Heat-bath dynamics of sequences of 5 letters with forbidden neighbours

Each site of an infinite chain holds one of a, b, c, d, e. There may be no string ae, bd, be, cc, db, dd, de, ea, eb, ed or ee. All allowed configurations have equal weight. At rate 1 each site is redrawn given all the others. Bound the generator's gap Δ in equilibrium.

All bounds are rounded outwards (lower ones down, upper ones up). The percentage width comes from the printed bounds, as does the percentage after “at least”, which is rounded down.

Minus the generator is H = Σhᵢ, with projectors hᵢ = 1 − (conditional average over site i). In each context, with a dot for that site, the odds of a:b:c:d:e are
1:1:1:1:0 in a·a
1:1:1:0:0 in a·b b·a b·b
1:1:0:1:0 in a·c c·a
1:0:1:0:0 in a·d b·d d·a d·b d·d
1:1:0:0:0 in b·c c·b
1:1:0:1:1 in c·c
Elsewhere its value is forced.
The moves connect all fillings of 4 or more sites, so only constants are invariant.

H² is H plus anticommutators, and only nearby ones can be negative. They obey {hᵢ,hⱼ} ≥ −c(hᵢ + hⱼ), with c the largest canonical correlation below 1 between the two sites, given the rest. The leading cases, one for each nonzero value:
context | joint weights | c²
a··a | [[1,1,1,1,0], [1,1,1,0,0], [1,1,0,1,0], [1,0,1,0,0], [0,0,0,0,0]] | (4x − 1)(1296x² − 81x + 1) = 0, x = 1/4
a··b | [[1,1,1,0,0], [1,1,1,0,0], [1,1,0,0,0], [1,0,1,0,0], [0,0,0,0,0]] | (36x − 1)(6x − 1) = 0, x = 1/6
a··d | [[1,0,1,0,0], [1,0,1,0,0], [1,0,0,0,0], [1,0,1,0,0], [0,0,0,0,0]] | 1/8
b··b | [[1,1,1,0,0], [1,1,1,0,0], [1,1,0,0,0], [0,0,0,0,0], [0,0,0,0,0]] | 1/9
b··c | [[1,1,0,1,0], [1,1,0,0,0], [1,1,0,1,1], [0,0,0,0,0], [0,0,0,0,0]] | 72x² − 19x + 1 = 0, x = (19 + √73)/144
So c ≤ 1/2: H² ≥ (1 − 2c)H just fails.

The transfer matrix on a, b, c, d, e is [[1,1,1,1,0], [1,1,1,0,0], [1,1,0,1,1], [1,0,1,0,0], [0,0,1,0,0]]. From (x² + x − 1)(x³ − 3x² − x + 1) = 0 its top eigenvalue is 3.214, with eigenvector (1, 0.8235, 0.8235, 0.5673, 0.2562). Unrounded, these give P(aa) = 0.113, P(ab) = 0.0934, P(ac) = 0.0934, P(ad) = 0.0643, P(ba) = 0.0934, P(bb) = 0.0769, P(bc) = 0.0769, P(ca) = 0.0934, P(cb) = 0.0769, P(cd) = 0.0530, P(ce) = 0.0239, P(da) = 0.0643, P(dc) = 0.0530, P(ec) = 0.0239, which add up to 1 before rounding.

Upper bounds. A test function Σₓe^(ikx)uₓ gives Δ ≤ f/S, its Dirichlet form over its variance, per site. Below, [w] is 1 where the string w occurs and 0 elsewhere. For u = [c] − [e] at k = π, f sums probability × rate × |change|² over one direction of each move that contributes: (e→a) 0.0239 × 1/4 × 1; (e→b) 0.0239 × 1/4 × 1; (e→d) 0.0239 × 1/4 × 1; a(c→a)a 0.0353 × 1/4 × 1; a(c→a)b 0.0290 × 1/3 × 1; a(c→a)d 0.0200 × 1/2 × 1; a(c→b)a 0.0353 × 1/4 × 1; a(c→b)b 0.0290 × 1/3 × 1; a(d→c)a 0.0353 × 1/4 × 1; b(c→a)a 0.0290 × 1/3 × 1; b(c→a)b 0.0239 × 1/3 × 1; b(c→a)d 0.0165 × 1/2 × 1; b(c→b)a 0.0290 × 1/3 × 1; b(c→b)b 0.0239 × 1/3 × 1; d(c→a)a 0.0200 × 1/2 × 1; d(c→a)b 0.0165 × 1/2 × 1; d(c→a)d 0.0114 × 1/2 × 1. S is the Fourier sum of the covariances at all distances, and both come from unrounded values. The best few distinct bounds from each length of string, with k the best multiple of π/2 or π/3 for each u:
u | mean | covariance at distance 0, 1, … | k | S | f | Δ ≤
[c] | 0.247 | 0.186, −0.0611, 0.0346 | π | 0.444 | 0.123 | 0.278
[b] − [c] | 0 | 0.494, −0.0769, 0.0718 | π | 0.9157 | 0.3574 | 0.391
[c] − [d] | 0.130 | 0.348, −0.123, 0.0686 | π | 0.865 | 0.224 | 0.259
[c] − [e] | 0.223 | 0.221, −0.0977, 0.0482 | π | 0.6081 | 0.1412 | 0.233
[cd] | 0.0530 | 0.0502, −0.00281, 0.00232 | π | 0.0655 | 0.0612 | 0.935
[ce] | 0.0239 | 0.0234, −0.000572, 0.00174 | π | 0.03040 | 0.01794 | 0.591
Optimizing u on 2, 3, 4 sites (9, 32, 99 parameters, 0.06 s) gives Δ ≤ 0.1917, 0.1884, 0.1882 at k = π.

Lower bounds. Let εₘ be the least nonzero level of m consecutive terms with the worst fixed boundary. Terms more than 1 apart commute, so their products are ≥ 0, and ‖h‖ ≤ 1. Squaring the block and adding its translates, as Knabe did, then gives Δ ≥ (mεₘ − 1)/(m − 1). Gosset and Mozgunov's weights j(m + 1 − j) on the terms give (35/32)(ε₅ − 1/7) at m = 5. A semidefinite program also finds a γ for which H² − γH splits into positive m-term pieces and positive distant products, so Δ ≥ γ.
m | largest matrix | εₘ ≥ | that boundary | Knabe | Gosset–Mozgunov | unknowns in the program | γ | seconds
2 | 12 | 1/2 | a…a | none | none | 34 | 0.0612 | 0.1
3 | 39 | 0.3647 | a…a | 0.0470 | 0.0898 | 488 | 0.162 | 0.4
4 | 125 | 0.3065 | a…a | 0.0753 | 0.126 | 5486 | 0.1817 | 40
5 | 402 | 0.2722 | a…a | 0.0902 | 0.141 | – | not run | 0.8

So 0.1817 ≤ Δ ≤ 0.1882, a width of 3.5% of the upper bound. The level ε₅ exceeds Δ by at least 44%.